A donor in a prolate valley and a parabolic well

The masses along x, y and z are 1, 1 and 10. In effective atomic units H = ½p_x² + ½p_y² + 0.05p_z² + 0.05z² − 1/r. Enclose E, the second level with L_z = m = 0 and even parity under z → −z, in the 3D continuum.

Bounds are rounded outwards (lower ones down, upper ones up). Gaps and percentages come from the printed numbers.

Without the attraction the spectrum starts at E₀ = 0.05, the zero-point energy of the well.

Lowering every inverse mass to 0.1 and dropping the harmonic term leaves a Coulomb level with n = 2, so E ≥ −1/(2·0.1·2²) ≥ −1.2500.

To prove E ≥ ε, show that H − ε has at most one negative eigenvalue. For a share t of the kinetic energy, write H − ε = [t(p² + λ²)/2 − 1/r] + W. The bracket is diagonal in the Sturmians, which are Coulomb functions with the common exponent λ and ⟨1/r⟩ = 1. Its entries are tλn − 1, with n = radial nodes + ℓ + 1, so only the first few are negative. W is a sum of squares ‖Xψ‖². Projecting each Xψ on a few Sturmians can only lower it, and leaves a finite matrix (Bazley–Fox).

Take t = 0.1, λ = 3.6 and ε = −0.6481, so that W = 0.45(p_x² + p_y²) + 0.05z² + 0.0001. Drop the last term, which is positive. Let c₁ to c₈ be ψ's coefficients on (nℓ) = 1s, 2s, 3s, 3d, 4s, 4d, 5s, 5d. The bracket is nonnegative on all others, and on these it gives
  −0.64c₁² − 0.28c₂² + 0.08c₃² + 0.08c₄² + 0.44c₅² + 0.44c₆² + 0.8c₇² + 0.8c₈².
Projected on n ≤ 3, the term in p_x² + p_y² adds
  0.9720(c₁ + (√2/3)c₂ − (√3/3)c₃ + (√6/3)c₄ − (1/3)c₅ + (1/3)c₆)²
  + 1.080(c₂ − (√2/2)c₅ + (√2/2)c₆)².
The term in z² adds
  0.001072(c₁ − (3√2/2)c₂ + √3 c₃ + √6 c₄ − (1/2)c₅ − c₆)²
  + 0.002679(c₂ − √6 c₃ − (4√3/5)c₄ + (3√2/2)c₅ + (9√2/5)c₆ − (√10/5)c₇ − (2√7/5)c₈)².
The sum has the diagonal 0.333, 1.02, 0.423, 0.740, 1.10, 1.11, 0.801, 0.803. Eliminating c₈ down to c₁ gives the pivots 0.803, 0.801, 1.11, 0.738, 0.659, 0.152, 0.038, −0.569. With only one negative pivot, E ≥ −0.6481.

Now every square is projected on n ≤ N + 1 and ℓ ≤ max ℓ + 1. The upper bound is Rayleigh–Ritz's on n ≤ N, with its own λ, and both are checked in interval arithmetic.
N | max ℓ | functions | λ | t | lower | upper | gap/binding | seconds, given λ
2 | 1 | 2 | 3.5 | 0.099 | −0.65 | 0.05 | 2.5 | 0.05
3 | 2 | 4 | 3.5 | 0.097 | −0.61 | −0.02 | 2.1 | 0.05
5 | 4 | 9 | 3 | 0.087 | −0.39 | −0.155 | 0.84 | 0.06
7 | 6 | 16 | 2.5 | 0.093 | −0.292 | −0.204 | 0.31 | 0.05
10 | 9 | 30 | 3 | 0.058 | −0.243 | −0.2251 | 0.064 | 0.06
14 | 13 | 56 | 3 | 0.056 | −0.2328 | −0.22934 | 0.012 | 0.07
20 | 17 | 108 | 4 | 0.033 | −0.23051 | −0.22990 | 0.0022 | 0.08
28 | 21 | 198 | 5 | 0.021 | −0.23013 | −0.229986 | 5.1e-4 | 0.1
40 | 27 | 378 | 6 | 0.015 | −0.230028 | −0.229995 | 1.2e-4 | 0.4
55 | 35 | 684 | 8 | 0.0086 | −0.2300055 | −0.2299963 | 3.3e-5 | 1
The binding energy obeys 0.2799963 ≤ E₀ − E ≤ 0.2800055, and relative gaps use its lower end. The earlier lower bounds fall short of the best upper one by 364% (heaviest mass) and 149% (the worked projection).

At N = 28 and ε = −0.23013, W = 0.4895(p_x² + p_y²) + 0.0395|p_z − iz|² + 0.0105z² + 0.00713. Without the term in p_x² + p_y², the bound is −3.7; without |p_z − iz|², the bound is −0.49; without z², the bound is −0.242.

Keeping only the lowest angular momenta, at N = 28 and the same λ, with t searched afresh:
max ℓ | its weight in ψ at N = 55 (uncertified) | lower | upper
0 | 0.6751 | −0.63 | 0.03
2 | 0.2209 | −0.39 | −0.141
4 | 0.0732 | −0.276 | −0.198
6 | 0.0221 | −0.242 | −0.219
8 | 0.0063 | −0.2332 | −0.2266

The best Ritz function's moments (uncertified) are ⟨1/r⟩ ≈ 0.673, ⟨x² + y²⟩ ≈ 5.67, ⟨z²⟩ ≈ 1.07, ⟨p_x² + p_y²⟩ ≈ 0.450 and ⟨p_z²⟩ ≈ 3.30.

Other levels, bounded the same way:
sector | level | lower | upper | level − E ≥ | ≤
m = 1, even in z | 1 | −0.14783 | −0.14781 | 0.08216 | 0.08220
m = 2, even in z | 1 | −0.02837 | −0.02801 | 0.20162 | 0.20200
m = 0, even in z | 1 | −0.91841 | −0.91838 | −0.68842 | −0.68837

Varying the coefficient of z²:
coefficient of z² | E₀ | binding at least | at most
0.008 | 0.02 | 0.30342 | 0.30346
0.032 | 0.04 | 0.29050 | 0.29054
0.05 | 0.05 | 0.27999 | 0.28001
0.128 | 0.08 | 0.24344 | 0.24352